Completing the square for Li₃H⁹⁺ as a trigonal pyramid

Nuclei 1–3 (charge 3) are at height z = 0, 0.3 from the z axis, at azimuths 0°, 120° and 240°; nucleus 4 (charge 1) is at (0,0,0.6). They are held fixed. An electron in ℝ³, at distances r₁, …, r₄ from them, has H = −½Δ − 3/r₁ − 3/r₂ − 3/r₃ − 1/r₄ in atomic units. We bound its ground energy E from below by an inequality that holds point by point.

Bounds are rounded outwards (lower ones down, upper ones up). Gaps, and the percentages of them closed, come from the printed numbers.

For any real vector field F, ‖∇ψ + Fψ‖² ≥ 0 shows that E is at least the infimum of W = V + ½div F − ½|F|², V being H's potential. With unit vectors uᵢ pointing away from the nuclei, div uᵢ = 2/rᵢ. So F = 3u₁ + 3u₂ + 3u₃ + u₄ cancels V exactly, but reaches |F| = 10 far away and proves only E ≥ −50.

The point group C₃v makes the sites within {1–3} equivalent. The distances are
site | to 1 | to 2 | to 3 | to 4
1 | 0 | 0.520 | 0.520 | 0.671
4 | 0.671 | 0.671 | 0.671 | 0

Keep those cusps but let F = Σ fᵢuᵢ weaken with tᵢ = rᵢ/(rᵢ + 0.5). Then V + ½div F = Σ [(fᵢ − Zᵢ)/rᵢ + ½uᵢ·∇fᵢ], Zᵢ being the charges. Tuning the coefficients, and then searching among round ones nearby, gives
f₁ = 3 − 4t₁ − 5.5t₁² + 3.5t₁(t₂+t₃) + 1.5t₁t₄,
f₄ = 1 − 2.5t₄²,
and the others by symmetry. Far away every t is 1, so Σ fᵢ = 3×2 + (−1.5) = 4.5 and W = −10.125. At some nearer points, in floating point, with W from the two rounded columns before it:
point | all tᵢ | all fᵢ | V + ½div F | ½F² | W
centroid | 0.40 0.40 0.40 0.47 | 1.92 1.92 1.92 0.44 | −17.641 | 2.286 | −19.927
midway 1–2 | 0.34 0.34 0.47 0.55 | 2.25 2.25 1.40 0.24 | −17.323 | 1.085 | −18.408
midway 1–4 | 0.40 0.50 0.50 0.40 | 2.15 1.51 1.51 0.60 | −14.310 | 5.783 | −20.093
0.5 beyond 1, seen from the centroid | 0.50 0.66 0.66 0.69 | 2.44 1.34 1.34 −0.19 | −6.239 | 11.611 | −17.850
0.5 beyond 4, seen from the centroid | 0.70 0.70 0.70 0.50 | 1.47 1.47 1.47 0.38 | −5.623 | 10.658 | −16.281
At a nucleus W stays finite, but can depend on the direction of approach: −17.24 ± 1.79 at 1 and −15.64 ± 0.92 at 4. The lowest value that a search finds is −20.78, at the distances 0.40, 0.41, 0.41, 0.87 from the nuclei. Points prove nothing between them, so interval arithmetic covers space, up to symmetry, with about 20000 boxes, and proves W ≥ −20.8 in all of them and beyond. Hence E ≥ −20.8.

W is concave in the coefficients, so tuning them is a convex problem. The proved floors below come from unrounded coefficients, tuned with a penalty on their size and a margin far away to spare boxes; the last column is the optimum without those, on sample points and uncertified. If ten million boxes give no proof, the penalty is raised, and the table counts only the last try. Gaps are measured from the top of −19.5692 ≤ E ≤ −19.5618, which 17 Sturmian shells give in 1.8 s.
terms in fᵢ | coefficients | E ≥ | gap/(−E) | boxes | time | optimum
tᵢ | 2 | −33.3 | 70% | 1000 | 0.6 s | −33.0
up to tᵢ² | 4 | −27.3 | 40% | 4000 | 0.2 s | −26.9
up to tᵢ⁴ | 8 | −23.4 | 20% | 30000 | 0.3 s | −23.3
up to tᵢ², tᵢtⱼ | 7 | −20.51 | 4.8% | 40000 | 0.6 s | −20.42
up to tᵢ³, tᵢtⱼ | 9 | −20.12 | 2.9% | 300000 | 1.8 s | −20.11
up to tᵢ⁴, tᵢtⱼ, tᵢ²tⱼ, tᵢtⱼ² | 17 | −19.83 | 1.4% | 700000 | 2.2 s | −19.82

From the optimum −26.9, two more powers of tᵢ close 49% of the gap, and the products tᵢtⱼ instead close 88%. Leaving out one product and its symmetric partners lowers the optimum −20.42 to −23.32 for t₁t₂ (0.520 apart) and −21.07 for t₁t₄ (0.671 apart).